A quantum dot of 17 unit cubes in three layers

Layer 1:
· · · · ·
· · · · ·
· · · · ·
· A B · ·

Layer 2:
· · C · ·
· · D E ·
F G H I J
· K L M ·

Layer 3:
· · · · ·
· · N O ·
· · · · ·
· P · Q ·

Layers are stacked along z, with x to the right and y up the page. Bound the lowest eigenvalue λ of the continuum −∇² in the union of A to Q, with ψ = 0 on its surface. Then bound the probabilities of some well-occupied cubes.

Bounds, including those on probabilities, are rounded outwards (lower ones down, upper ones up). Gaps and the probabilities' ranges come from the printed bounds.

Enlarging the dot lowers λ, so the enclosing 5×4×3 box gives λ ≥ π²(1/25 + 1/16 + 1/9) ≥ 2.108. The ball of the same volume 17, with a radius just under 1.5951, lies lower too (Faber–Krahn), so λ ≥ π²/1.5951² ≥ 3.879. Along a wall-to-wall chord of length ℓ, the kinetic energy is at least π²/ℓ² per unit probability. Summed over the axis-parallel chords through a point, 1/ℓ² is 1/16 + 1/9 + 1/4 = 61/144 in L; 1/9 + 1/9 + 1/4 = 17/36 in K and M; 1/16 + 1/4 + 1/4 = 9/16 in D; 1/9 + 1/4 + 1/4 = 11/18 in E; 1/25 + 1/16 + 1 = 441/400 in H; 1/25 + 1/9 + 1 = 259/225 in I; and no less in A, B, C, F, G, J, N, O, P and Q. So λ ≥ 61π²/144 ≥ 4.180.

A plane section, which costs at least its own lowest level (certified separately), can replace two of the chords. Each cube then pays for its section and for the chord normal to it.

normal | sections and their lower bounds | a cheapest cube | λ ≥
x | BCDHLN 7.99; AGKP 8.10; EIMOQ 8.98; F, J 19.73 | H: 7.99 + π²/25 | 8.38
y | ABKLMPQ 4.45; DENO 4.93; FGHIJ 10.26; C 19.73 | L: 4.45 + π²/16 | 5.06
z | CDEFGHIJKLM 2.52; AB, NO 12.33; P, Q 19.73 | K: 2.52 + π²/9 | 3.61

The inscribed 2×3×1 box DEHILM gives λ ≤ 49π²/36 ≤ 13.44. A better trial state mixes the normalized ground states of four boxes, each extended by zero: u₁ on DEHILM (2×3×1, level 13.44), u₂ on GHIKLM (3×2×1, level 13.44), u₃ on ABKL (2×1×2, level 14.81) and u₄ on DENO (2×1×2, level 14.81). Where they overlap, (∫uᵢuⱼ, ∫∇uᵢ·∇uⱼ) is (0.656, 7.92) for u₁u₂; (0.0684, 0.0751) for u₁u₃; (0.214, 1.30) for u₁u₄; (0.291, 1.77) for u₂u₃. These are rounded to the safe side, and ψ = 7u₁ + 10u₂ + 8u₃ + 3u₄ has ∫ψ² ≥ 377.0488 and ∫|∇ψ|² ≤ 4538.7012, so λ ≤ 12.04.

Hersch's method gives each shared face its own number p, and adds p∫ψ² over that face to the energy on one side and −p∫ψ² on the other, which changes nothing in total. Each cube then separates into intervals with these Robin coefficients at their ends (∞ at walls), and λ is at least the lowest cube's level. The table gives each interval's two coefficients and its ground state, with rounded constants and coordinates measured within the cube, and adds up the exact levels, each rounded down.

cube | x ends: ground state | y | z | level ≥
A | (∞, −0.6): sin(1.05x) | (∞, ∞): sin(πy) | (∞, −1.4): sinh(1.14z) | 1.10 + 9.86 − 1.31 = 9.65
B | (0.6, ∞): sin(1.88(1−x)) | (∞, ∞): sin(πy) | (∞, −2): sinh(1.92z) | 3.53 + 9.86 − 3.67 = 9.72
C | (∞, ∞): sin(πx) | (−3.1, ∞): sinh(3.09(1−y)) | (∞, ∞): sin(πz) | 9.86 − 9.54 + 9.86 = 10.18
D | (∞, 0.4): sin(1.79x) | (0, 3.1): cos(1.20y) | (∞, 1.8): sin(2.25z) | 3.20 + 1.44 + 5.04 = 9.68
E | (−0.4, ∞): sin(1.26(1−x)) | (0.5, ∞): sin(1.84(1−y)) | (∞, 1.6): sin(2.20z) | 1.59 + 3.37 + 4.83 = 9.79
F | (∞, −3.1): sinh(3.09x) | (∞, ∞): sin(πy) | (∞, ∞): sin(πz) | −9.54 + 9.86 + 9.86 = 10.18
G | (3.1, −0.7): sin(0.357x + 0.11) | (−1.1, ∞): sinh(0.553(1−y)) | (∞, ∞): sin(πz) | 0.12 − 0.31 + 9.86 = 9.67
H | (0.7, 0.4): cos(0.995x − 0.61) | (−0.8, 0): cosh(1.03(1−y)) | (∞, ∞): sin(πz) | 0.99 − 1.07 + 9.86 = 9.78
I | (−0.4, 3.1): sin(0.866(1−x) + 0.27) | (−0.3, −0.5): cosh(0.932y − 0.33) | (∞, ∞): sin(πz) | 0.74 − 0.87 + 9.86 = 9.73
J | (−3.1, ∞): sinh(3.09(1−x)) | (∞, ∞): sin(πy) | (∞, ∞): sin(πz) | −9.54 + 9.86 + 9.86 = 10.18
K | (∞, 0): sin(πx/2) | (∞, 1.1): sin(2.06y) | (1.4, 3.1): sin(1.74(1−z) + 0.51) | 2.46 + 4.24 + 3.02 = 9.72
L | (0, 0.8): cos(0.791x) | (∞, 0.8): sin(1.96y) | (2, ∞): sin(2.29(1−z)) | 0.62 + 3.83 + 5.23 = 9.68
M | (−0.8, ∞): sin(0.759(1−x)) | (∞, 0.3): sin(1.74y) | (∞, 3.1): sin(2.47z) | 0.57 + 3.03 + 6.09 = 9.69
N | (∞, 0.2): sin(1.69x) | (∞, ∞): sin(πy) | (−1.8, ∞): sinh(1.68(1−z)) | 2.85 + 9.86 − 2.82 = 9.89
O | (−0.2, ∞): sin(1.43(1−x)) | (∞, ∞): sin(πy) | (−1.6, ∞): sinh(1.43(1−z)) | 2.05 + 9.86 − 2.04 = 9.87
P | (∞, ∞): sin(πx) | (∞, ∞): sin(πy) | (−3.1, ∞): sinh(3.09(1−z)) | 9.86 + 9.86 − 9.54 = 10.18
Q | (∞, ∞): sin(πx) | (∞, ∞): sin(πy) | (−3.1, ∞): sinh(3.09(1−z)) | 9.86 + 9.86 − 9.54 = 10.18

Hence λ ≥ 9.65, set by A, which beats the planes' 8.38. Subdividing tightens this. Each row below uses the optimal p on its grid for the lower bound, and Rayleigh–Ritz with piecewise triquadratic functions for the upper one. Graded parts grow as 1:3:5 from both ends.

parts per side | numbers p | functions | lower | upper | gap/upper | time
1 | 21 | 43 | 9.75 | 11.06 | 12% | 20 ms
2 equal | 288 | 663 | 10.05 | 10.86 | 7.5% | 70 ms
4 equal | 2784 | 6895 | 10.38 | 10.76 | 3.5% | 0.8 s
4 graded | 2784 | 6895 | 10.47 | 10.74 | 2.5% | 1.0 s
6 graded | 9936 | 25223 | 10.58 | 10.72 | 1.3% | 6.5 s

Add a potential ±v where the ground state has probability P. As a trial state it gives λ(±v) ≤ λ ± vP, so with λ ≤ 10.72, Hersch's lower bounds on λ(+v) and λ(−v) confine P.

place | v | λ(+v) ≥ | λ(−v) ≥ | proved range of P | best trial state
L | 2 | 10.82 | 9.88 | 5.0% to 42.0% | 23.5%
H | 5 | 11.12 | 9.08 | 8.0% to 32.8% | 18.8%
K | 2 | 10.68 | 10.05 | at most 33.5% | 14.4%